Two electrons in a double well, in one dimension

Two electrons (ħ = m = 1) move in the continuum on the whole line, in the potential v(x) = −2 exp(−(x + 1.5)²) − 2 exp(−(x − 1.5)²). They have the softened Coulomb repulsion w(r) = 1/√(r² + 1). E is the lowest singlet, and E′ the lowest triplet.

Bounds, including those on v, orbital energies and Onsager's cost, are rounded outwards (lower ones down, upper ones up). Tabulated gaps and the percentage recovered come from the printed numbers.

Cutting the line at ±7 with Neumann conditions can only lower E, and v ≥ −0.001 outside. With one or two electrons out there, their repulsion dropped and the rest bounded as below, the energy is at least −1.260 − 0.001 = −1.261 or −2 × 0.001 = −0.002. So a lower bound for |x| < 7 holds on the whole line, up to −1.261.

Inside the cuts, orbitals 1 to 3 have energies of at least −1.260, −1.132, −0.153. Dropping w gives E ≥ −2 × 1.260 = −2.520.

Onsager: w is positive definite, so the two electrons with countercharges 0.9 and 0.9 at −1.5 and 1.5 have energy ≥ 0, self-terms included. In place of their repulsion, v gains 0.9w(|x + 1.5|) + 0.9w(|x − 1.5|), at a cost of ½(2 + 0.9² + 0.9²)w(0) + 0.81w(3) ≤ 2.067. The new levels inside the cuts give E ≥ −2 × 0.178 − 2.067 = −2.423, recovering 22% of w's effect (about 0.438).

A preliminary trial state gives E ≤ −2.08. Bazley's inequality w ≥ P[P(w + c)⁻¹P]⁻¹P − c holds for any projection P and shift c > 0. If P keeps the orbital products with energy under the cutoff −2.08 + c, all others stay at or above −2.08, and a finite matrix gives the bound. For the orbitals (1,1) alone, ⟨w⟩ ≈ 0.589 would become 1/0.8090 − 0.7 ≈ 0.536 at c = 0.7. The cutoff −1.38 keeps (1,1), (1,2), (1,3) and (2,2), where 1/(w + 0.7) ≈ [[0.809, 0, −0.051, −0.147], [0, 0.674, 0, 0], [−0.051, 0, 0.846, 0.068], [−0.147, 0, 0.068, 0.827]]. From unrounded entries and orbital energies, H becomes [[−1.939, 0, 0.060, 0.223], [0, −1.607, 0, 0], [0.060, 0, −0.919, −0.088], [0.223, 0, −0.088, −1.708]], which gives −2.083. The best trial state's main configurations in the first eight orbitals have these uncertified weights.
orbitals | energy | in that matrix's lowest state | in the best trial state
(1,1) | −2 × 1.260 = −2.520 | 0.7184 | 0.7164
(2,2) | −2 × 1.132 = −2.264 | 0.2747 | 0.2760
(1,3) | −1.260 − 0.153 = −1.413 | 0.0069 | 0.0071
all others | – | under 0.0005 | 0.0005

Rayleigh–Ritz with walls at ±7 gives upper bounds, and gaps are relative to w's effect, 0.438.
c | cutoff | Neumann states | lower | upper | gap | time
0.7 | −1.38 | 4 | −2.0826 | −2.0809 | 0.39% | 40 ms
1.5 | −0.58 | 13 | −2.08206 | −2.08154 | 0.12% | 40 ms
3 | 0.92 | 37 | −2.081947 | −2.081885 | 0.014% | 40 ms
10 | 7.92 | 156 | −2.0819348 | −2.0819303 | 0.0010% | 70 ms
So −2.0819348 ≤ E ≤ −2.0819303. Even without w, the enclosures of the orbital energies would leave a gap of 1.5×10⁻⁶. The trial state has ⟨w⟩ ≈ 0.358 and largest natural occupations 1.447, 0.552, under 0.001, under 0.001, with 1.00 and 1.00 electrons nearest to x = −1.5 and 1.5.

The same method encloses the other state.
state | bound without w (inside the cuts) | main orbitals and weight | lower | upper | minus E
lowest triplet | −2.392 | (1,2), 99% | −2.0570194 | −2.0570145 | [0.0249109, 0.0249203]

Other repulsions give:
w | E | E′ − E
0.1/√(r² + 1) | [−2.46262, −2.46261] | [0.10524, 0.10527]
0.25/√(r² + 1) | [−2.38540, −2.38539] | [0.07900, 0.07903]
0.5/√(r² + 1) | [−2.27319, −2.27317] | [0.05089, 0.05093]
1.5/√(r² + 1) | [−1.90945, −1.90944] | [0.01406, 0.01408]